Temple and Lehmann bounds for a Klapisch-type model potential in the p wave

In the continuum in three dimensions, H = −½∇² + V(r) in atomic units, with V(r) = −(1 + 4e^(−4r) + 2r e^(−2r))/r. Bound the lowest level E with ℓ = 1, using N-term polynomials in r times r² e^(−0.6r) or in r² times r² e^(−0.05r²) as reduced radial functions. Errors are relative to the binding energy.

Bounds are rounded outwards (lower ones down, upper ones up), and Temple's parameter ρ is rounded down. Errors and the gap come from the printed numbers.

Temple's bound, E ≥ ⟨H⟩ − σ²/(ρ − ⟨H⟩) with σ² = ⟨H²⟩ − ⟨H⟩², follows from (H − E)(H − ρ) ≥ 0. It needs a ρ above ⟨H⟩ and no higher than the rest of this sector's spectrum. Interval arithmetic shows V + 1/r² ≥ −0.06329 − 0.00183222/sinh²(0.18r) − 0.2616705 sech²(0.18r). That Pöschl–Teller potential, a constant plus ½[α²s(s − 1)/sinh²(αr) − α²b(b + 1) sech²(αr)] with α = 0.18, s = 0.87 and b = 3.55, adds ½[−α²(b − s − 2n)²] to that constant for n nodes. It therefore has its second level at −0.06329 + ½[−(0.18·0.68)²] ≈ −0.07078, so take ρ = −0.071. For reference, node counting gives −0.140799 < E < −0.140798. The tables give the N-term Ritz upper bound, that state's variance and Temple bound, and Lehmann's lower bound. Brackets give errors from the middle of the node count's interval.

For u = r² e^(−0.6r), Hu/u = 0.2/r − 0.18 − 2e^(−2r) − 4e^(−4r)/r. ⟨1/r⟩ = 0.3, ⟨e^(−2r)⟩ = 243/32768 ≈ 0.00741577 and ⟨e^(−4r)/r⟩ = 243/285610 ≈ 0.000850811, so ⟨H⟩ ≈ −0.138235. The square is 0.04/r² − 0.072/r + 0.0324 − 0.8e^(−2r)/r + 0.72e^(−2r) − 1.6e^(−4r)/r² + 1.44e^(−4r)/r + 4e^(−4r) + 16e^(−6r)/r + 16e^(−8r)/r², so ⟨H²⟩ ≈ 0.004800 − 0.021600 + 0.032400 − 0.004746 + 0.005339 − 0.002360 + 0.001225 + 0.002618 + 0.003704 + 0.004261 ≈ 0.025641 and σ² ≈ 0.006532. Temple subtracts 0.006532/0.06723 ≈ 0.09716.
With u normalized and ru added, the matrices of 1, H and H² are S ≈ [[1, 4.16667], [4.16667, 20.8333]], H ≈ [[−0.138235, −0.575792], [−0.575792, −2.46264]] and G ≈ [[0.0256411, 0.0955429], [0.0955429, 0.408158]]. From the unrounded entries, Ritz's equation is λ² + 0.156747λ + 0.00255896 ≈ 0. Lehmann's bound, the best Temple bound in the span, is the root below ρ of det(G − ρH − λ(H − ρS)), here λ² − 0.0526696λ − 0.0575001 ≈ 0.
N | Ritz | its σ² | its Temple bound | Lehmann
1 | −0.1382 (1.8%) | 0.00653 | −0.236 (68%) | −0.236 (68%)
2 | −0.1382 (1.8%) | 0.00654 | −0.236 (68%) | −0.215 (53%)
3 | −0.1394 (0.99%) | 0.00591 | −0.226 (61%) | −0.170 (21%)
4 | −0.13994 (0.61%) | 0.00528 | −0.217 (54%) | −0.169 (20%)
6 | −0.14045 (0.25%) | 0.00382 | −0.196 (39%) | −0.161 (14%)
8 | −0.14063 (0.12%) | 0.00266 | −0.179 (27%) | −0.156 (11%)
At N = 8 (0.1 s), the Ritz state's innermost 1% of probability carries 96% of σ², and its outermost 1% carries under 1%. The node count's ρ = −0.0604 would take Lehmann's bound to −0.14108 (0.20%).

For u = r² e^(−0.05r²), Hu/u = −1/r + 0.25 − 0.005r² − 2e^(−2r) − 4e^(−4r)/r. ⟨1/r⟩ = 2√10/(15√π) ≈ 0.237883, ⟨r²⟩ = 25, ⟨e^(−2r)⟩ ≈ 0.00198029 and ⟨e^(−4r)/r⟩ ≈ 0.0000991639, so ⟨H⟩ ≈ −0.117240. The square is 1/r² − 0.5/r + 0.0625 + 0.01r − 0.0025r² + 0.000025r⁴ + 4e^(−2r)/r − e^(−2r) + 0.02r²e^(−2r) + 8e^(−4r)/r² − 2e^(−4r)/r + 4e^(−4r) + 0.04r e^(−4r) + 16e^(−6r)/r + 16e^(−8r)/r², so ⟨H²⟩ ≈ 0.06666667 − 0.11894161 + 0.06250000 + 0.04757664 − 0.06250000 + 0.02187500 + 0.00476142 − 0.00198029 + 0.00018931 + 0.00110772 − 0.00019833 + 0.00037475 + 0.00000438 + 0.00033391 + 0.00029191 ≈ 0.022061 and σ² ≈ 0.008316. Temple subtracts 0.008316/0.04624 ≈ 0.1798.
Adding r²u gives S ≈ [[1, 25], [25, 875]], H ≈ [[−0.11724, −2.90203], [−2.90203, −71.009]] and G ≈ [[0.0220615, 0.423097], [0.423097, 11.7807]]. From the unrounded entries, Ritz's equation is λ² + 0.113971λ − 0.000386660 ≈ 0. Lehmann's is λ² + 0.0646869λ − 0.0529029 ≈ 0.
N | Ritz | its σ² | its Temple bound | Lehmann
1 | −0.117 (17%) | 0.00832 | −0.298 (112%) | −0.298 (112%)
2 | −0.117 (17%) | 0.008556 | −0.303 (115%) | −0.265 (88%)
3 | −0.1272 (9.7%) | 0.00880 | −0.284 (102%) | −0.214 (52%)
4 | −0.128 (9.1%) | 0.00976 | −0.300 (113%) | −0.204 (45%)
6 | −0.1317 (6.5%) | 0.01103 | −0.314 (123%) | −0.187 (33%)
8 | −0.1337 (5.0%) | 0.01196 | −0.325 (131%) | −0.179 (27%)
At N = 8 (2.3 s), the Ritz state's innermost 1% of probability carries 81% of σ², and its outermost 1% carries 1%.

With ρ = −0.071, the tables give at best −0.156 ≤ E ≤ −0.14063, a gap of 11%.